Charge transfer with three strictly correlated electrons on 8 sites of a simple cubic lattice

A finite lattice model has three electrons, at most one per site. The sites are A (0,0,0), B (0,0,1), C (1,0,1), D (2,0,1), E (0,1,1), F (1,1,1), G (2,1,1), H (0,1,2). The Coulomb pair energy 100/r is rounded to w = 100, 71, 58, 50, 45, 41 at squared distances r² = 1, 2, 3, 4, 5, 6. For 0 ≤ x ≤ 0.5 the mean occupations are ρ = A 0.8 − x, B 0.3, C 0.4, D 0.5 − x, E 0.3, F 0.4, G 0.3 + x, H x. A plan is a mixture of configurations (lists of occupied sites) with these means, and V(x) is the least mean repulsion of any plan.

The pair energies are
    B   C   D   E   F   G   H
A 100  71  45  71  58  41  45
B     100  50 100  71  45  71
C         100  71 100  71  58
D              45  71 100  41
E                 100  50 100
F                     100  71
G                          45

Lower bounds. For a potential u on the sites, let c be the least of repulsion minus summed u over the 56 configurations. Averaging over a plan gives V(x) ≥ c + Σ u_i ρ_i(x), a line of slope u_G + u_H − u_A − u_D. Each u below is optimal at the stated x, and a configuration that attains c is in brackets.
1. At x = 0, u = (45, 63, 60, 8, 39, 52, 9, 0) has c = 229 − 160 = 69 (ABF) and Σuρ = 118.1 − 44x, so V ≥ 187.1 − 44x.
2. At x = 0.5, u = (21, 51, 64, 0, 30, 67, 24, 12) has c = 183 − 109 = 74 (ACG) and Σuρ = 100.7 + 15x, so V ≥ 174.7 + 15x.
3. Lines 1 and 2 cross at x ≈ 0.21, where u = (34, 64, 64, 0, 43, 64, 21, 12) has c = 183 − 119 = 64 (ACG) and Σuρ = 116.8 − x, so V ≥ 180.8 − x.
4. Lines 1 and 3 cross at x ≈ 0.15, where u = (30, 48, 60, 5, 39, 55, 9, 0) has c = 213 − 129 = 84 (ACE) and Σuρ = 101.3 − 26x, so V ≥ 185.3 − 26x.
5. Lines 2 and 3 cross at x ≈ 0.38, where u = (34, 64, 64, 0, 43, 67, 24, 12) has c = 183 − 122 = 61 (ACG) and Σuρ = 118.9 + 2x, so V ≥ 179.9 + 2x.
6. Lines 3 and 4 cross at x = 0.18, where u = (25, 43, 55, 0, 34, 55, 9, 0) has c = 229 − 135 = 94 (ACF) and Σuρ = 89.8 − 16x, so V ≥ 183.8 − 16x.

Upper bounds. At both ends, and wherever the highest line changes, a plan attains it:
x = 0: 0.2 ACE + 0.2 ACG + 0.2 ADF + 0.2 BDF + 0.1 ABG + 0.1 ADE costs 0.2·213 + 0.2·183 + 0.2·174 + 0.2·192 + 0.1·186 + 0.1·161 = 187.1.
Lines 1 and 4, x = 1.8/18 = 0.1: 0.3 BDF + 0.2 ACG + 0.2 AEG + 0.1 ACE + 0.1 ACH + 0.1 ADF costs 0.3·192 + 0.2·183 + 0.2·162 + 0.1·213 + 0.1·174 + 0.1·174 = 182.7.
Lines 4 and 6, x = 1.5/10 = 0.15: 0.3 BDF + 0.25 AEG + 0.15 ACG + 0.15 ACH + 0.05 ACF + 0.05 ADF + 0.05 CEG costs 0.3·192 + 0.25·162 + 0.15·183 + 0.15·174 + 0.05·229 + 0.05·174 + 0.05·192 = 181.4.
Lines 6 and 3, x = 3/15 = 0.2: 0.3 BDF + 0.2 ACG + 0.2 AEG + 0.1 ACH + 0.1 AFH + 0.1 CEG costs 0.3·192 + 0.2·183 + 0.2·162 + 0.1·174 + 0.1·174 + 0.1·192 = 180.6.
Lines 3 and 5, x = 0.9/3 = 0.3: 0.2 ACG + 0.2 AFH + 0.2 BDF + 0.2 CEG + 0.1 AEG + 0.1 BGH costs 0.2·183 + 0.2·174 + 0.2·192 + 0.2·192 + 0.1·162 + 0.1·161 = 180.5.
Lines 5 and 2, x = 5.2/13 = 0.4: 0.3 CEG + 0.2 AFH + 0.1 ACG + 0.1 AGH + 0.1 BDF + 0.1 BFG + 0.1 BGH costs 0.3·192 + 0.2·174 + 0.1·183 + 0.1·131 + 0.1·192 + 0.1·216 + 0.1·161 = 180.7.
x = 0.5: 0.3 CEG + 0.2 AFH + 0.2 BFG + 0.1 AGH + 0.1 BGH + 0.1 CGH costs 0.3·192 + 0.2·174 + 0.2·216 + 0.1·131 + 0.1·161 + 0.1·174 = 182.2.
Mixing neighbouring plans attains it in between, so V is exact throughout. Its greatest sag below its end-to-end chord is 4.54, and relative to that the largest gap was 60% with 2 lines, 18% with 3 and 6.6% with 4 or 5.

At a kink two potentials are optimal, so their difference stops a combination of counts n from fluctuating:
x | slope | in every optimal plan
0.1 | −44 → −26 | n(F) − n(D) − 5n(AB) = −5, and also n(AB) = 1
0.15 | −26 → −16 | n(FGH) = 1
0.2 | −16 → −1 | 4n(B) + n(GH) − 3n(D) = 1, and also n(BGH) = 1
0.3 | −1 → 2 | n(FG) = 1
0.4 | 2 → 15 | n(ABE) = 1
For any bias b between −44 and −26, V(x) − bx is least at x = 0.1.